Ranking four arrangements of Be₃¹⁰⁺ at R = 0.8 bohr

Two electrons move in the continuum around fixed charges Z = 4, 4 and 4. In atomic units Ĥ is the sum of h = −∇²/2 − ΣZ/r for each electron and the Coulomb energies among the electrons and among the centres. With R = 0.8, the shapes are:
(a) Be(1), Be(2) and Be(3) lie on a line in that order, with spacing R (D∞h)
(b) Be(1) and Be(3) are each a distance R from Be(2), at an angle of 90° (C2v, in the yz plane)
(c) Be(1) and Be(3) are each a distance R from Be(2), at an angle of 120° (C2v, in the yz plane)
(d) Be(1), Be(2) and Be(3) form an equilateral triangle of side R (D3h)
How are their lowest singlets and triplets ordered?

Bounds are rounded outwards (lower ones down, upper ones up). Widths come from the printed bounds.

Each shape's own Coulomb energy, and certified bounds on its lowest one-electron levels, are:

shape | centres' energy | lower bounds on the levels of h
(a) | 2·16/0.8 + 16/1.6 = 50 | 1σg −18.443, 1σu −15.585, 2σg −13.848
(b) | 2·16/0.8 + 16/1.1314 ≈ 54.142 | 1a₁ −19.138, 1b₂ −16.029, 2a₁ −14.923
(c) | 2·16/0.8 + 16/1.3856 ≈ 51.547 | 1a₁ −18.707, 1b₂ −15.795, 2a₁ −14.248
(d) | 3·16/0.8 = 60 | 1a₁′ −20.310, 1e′ −16.159, 1a₂″ −10.797

The electrons' repulsion is positive, so filling those levels gives a lower bound, called bare. Bazley's bound restores part of the repulsion, by the Cauchy–Schwarz inequality 1/r₁₂ ≥ (Q r₁₂ Q)⁻¹ on a set Q of orbital pairs. Correlated Gaussians give the upper bound. If that lies below Bazley's bound ρ on the next level of the same symmetry (or a later one, if several are treated together), their residual, weighted by the inverse kinetic energy, gives a third lower bound (Temple and Lehmann). The lowest singlet has no node and so is totally symmetric, while for other spins the lower bounds are taken over every symmetry and Gaussians are tried in the likeliest. The leading configurations' weights are uncertified. Energies below include the centres' own, unrounded. Each enclosure's width is divided by the difference between the table's highest and lowest upper bounds, and braces group overlapping enclosures.

singlet | lowest found | bare | Bazley | best enclosure | width
(a) | ¹Σg⁺ (1σg)² 97% | 13.114 | 15.003 | [15.1240704, 15.1241244] | 0.00088%
(b) | ¹A₁ (1a₁)² 98% | 15.866 | 17.655 | [17.752484, 17.752625] | 0.0023%
(c) | ¹A₁ (1a₁)² 97% | 14.133 | 15.983 | [16.114293, 16.114412] | 0.0019%
(d) | ¹A₁′ (1a₁′)² 99% | 19.380 | 21.180 | [21.2650182, 21.2650425] | 0.00040%

So (a) < (c) < (b) < (d), with (a) the lowest of these by at least 0.9901686. Of 6 comparisons with the upper bounds, the bare bounds settle 4, Bazley's 6 and the best 6. Without the centres' energy the order is (d) < (b) < (c) < (a).

triplet | lowest found | bare | Bazley | best enclosure | width
(a) | ³Σu⁺ 1σg 1σu over 99% | 15.972 | 17.029 | [17.0497093, 17.0497547] | 0.00058%
(b) | ³B₂ 1a₁ 1b₂ over 99% | 18.975 | 20.106 | [20.1302390, 20.1303389] | 0.0013%
(c) | ³B₂ 1a₁ 1b₂ over 99% | 17.045 | 18.130 | [18.1692796, 18.1693647] | 0.0011%
(d) | ³E′ 1a₁′ 1e′ over 99% | 23.531 | 24.798 | [24.818124, 24.818249] | 0.0016%

So (a) < (c) < (b) < (d), with (a) the lowest of these by at least 1.1195249. Of 6 comparisons with the upper bounds, the bare bounds settle 5, Bazley's 6 and the best 6. Without the centres' energy the order is (d) < (b) < (c) < (a).